Sharing the kinetic energy among the terms of the potential −2/r + 0.25r^(3/2) + r⁴ in two dimensions

In the continuum in two dimensions, H = −∇² + V(r) (ħ = 1, mass ½), with V(r) = −2/r + 0.25r^(3/2) + r⁴. Bound the lowest level E for |m| = 1, |m| = 2 and |m| = 4 by splitting H into three one-term problems. Errors, in brackets, are relative to the kinetic energy.

Bounds are rounded outwards (lower ones down, upper ones up), and the scaled levels ε are rounded down. Errors come from the printed numbers.

Give each term a share x of T = −∇². The lowest level of a sum is at least the sum of the lowest levels, which by scaling are 4ε/x for −2/r, 0.25^(4/7) x^(3/7) ε for 0.25r^(3/2) and x^(2/3) ε for r⁴. Each ε is the level for coefficients of unit size. It depends on λ, where the centrifugal term is (λ² − ¼)/r². For −1/r, ε = −1/(1 + 2λ)². Validated node counts bound ε from below in the other cases. The best shares make ⟨T⟩ equal in the pieces' own ground states. Next, λ²/r² can have its own shares y, so that a piece's kinetic part is proportional to x(−d²/dr² − 1/(4r²)) + yλ²/r², and its own λ is λ√(y/x). The best y make the pieces agree on ⟨1/r²⟩ too. Moments are uncertified, as is a piece's slack, which is its energy in the true state minus its lowest level. Errors are measured from the middle of the true level's interval.

For |m| = 1, λ = 1, and the true level has 3.2060 < E < 3.2061, ⟨T⟩ ≈ 4.19 and ⟨1/r²⟩ ≈ 2.17. With ε = −1/9, 3.49335 and 5.39422, equal shares give −1.333 + 0.988 + 2.593, or E ≥ 2.24 (23%), and ⟨T⟩ ≈ 4.00, 1.27 and 5.19. Shares 0.326, 0.0413 and 0.6327 give −1.363 + 0.404 + 3.976, or E ≥ 3.01 (4.7%), with ⟨T⟩ ≈ 4.18, 4.19 and 4.19, and ⟨1/r²⟩ ≈ 2.79, 2.15 and 1.93. With both kinds of share:
term | x | y | own λ | ε | level | ⟨1/r²⟩ | share of slack
−2/r | 0.14 | 0.468 | 1.8283 | −0.0461153 | −1.3176 | 2.21 | 79%
0.25r^(3/2) | 0.043 | 0.0394 | 0.95722 | 3.42736 | 0.4030 | 2.21 | 2%
r⁴ | 0.817 | 0.4926 | 0.77649 | 4.66561 | 4.0775 | 2.21 | 19%
This sums to E ≥ 3.162 (1.1%), so y removes 78% of the error. The radial function r exp(−½(r/b)²) has ⟨H⟩ ≈ 2/b² − 1.77245/b + 0.40209b^(3/2) + 6b⁴. At b = 0.691 that is 4.1886 − 2.5651 + 0.2310 + 1.3679, so E ≤ 3.223 (0.40%).

For |m| = 2, λ = 2, and the true level has 7.37958 < E < 7.37959, ⟨T⟩ ≈ 6.39 and ⟨1/r²⟩ ≈ 1.04. With ε = −0.04, 4.98674 and 8.92808, equal shares give −0.480 + 1.410 + 4.292, or E ≥ 5.22 (34%), and ⟨T⟩ ≈ 1.44, 1.81 and 8.58. Shares 0.158, 0.0367 and 0.8053 give −1.013 + 0.548 + 7.728, or E ≥ 7.26 (1.9%), with ⟨T⟩ ≈ 6.41, 6.40 and 6.40, and ⟨1/r²⟩ ≈ 1.28, 1.09 and 1.00. With both kinds of share:
term | x | y | own λ | ε | level | ⟨1/r²⟩
−2/r | 0.045 | 0.208 | 4.2999 | −0.0108513 | −0.964560 | 1.04
0.25r^(3/2) | 0.031 | 0.04 | 2.2718 | 5.3793 | 0.549708 | 1.04
r⁴ | 0.924 | 0.752 | 1.8043 | 8.20397 | 7.782851 | 1.04
This sums to E ≥ 7.367 (0.20%), so y removes 89% of the error. The radial function r² exp(−½(r/b)^2.2) has ⟨H⟩ ≈ 3.67683/b² − 1.454203/b + 0.476663b^(3/2) + 7.84916b⁴. At b = 0.759 that is 6.38249 − 1.91595 + 0.31519 + 2.60490, so E ≤ 7.3867 (0.11%).

For |m| = 4, λ = 4, and the true level has 16.06388 < E < 16.06389, ⟨T⟩ ≈ 11.8 and ⟨1/r²⟩ ≈ 0.570. With ε = −1/81, 7.78024 and 17.0776, equal shares give −0.15 + 2.20 + 8.21, or E ≥ 10.2 (50%), and ⟨T⟩ ≈ 0.444, 2.83 and 16.4. Shares 0.0648, 0.0275 and 0.9077 give −0.7621 + 0.7553 + 16.0099, or E ≥ 16.003 (0.52%), with ⟨T⟩ ≈ 11.8, 11.8 and 11.8, and ⟨1/r²⟩ ≈ 0.653, 0.596 and 0.565. With both kinds of share:
term | x | y | own λ | ε | level | ⟨1/r²⟩
−2/r | 0.014 | 0.0766 | 9.3564 | −0.00257336 | −0.73525 | 0.569
0.25r^(3/2) | 0.02 | 0.03 | 4.8990 | 8.97937 | 0.76047 | 0.570
r⁴ | 0.966 | 0.8934 | 3.8468 | 16.4098 | 16.03570 | 0.570
This sums to E ≥ 16.0609 (0.025%), so y removes 95% of the error. The radial function r⁴ exp(−½(r/b)^2.3) has ⟨H⟩ ≈ 7.07847/b² − 1.14049/b + 0.635372b^(3/2) + 14.7498b⁴. At b = 0.776 that is 11.75482 − 1.46970 + 0.43433 + 5.34851, so E ≤ 16.0680 (0.035%).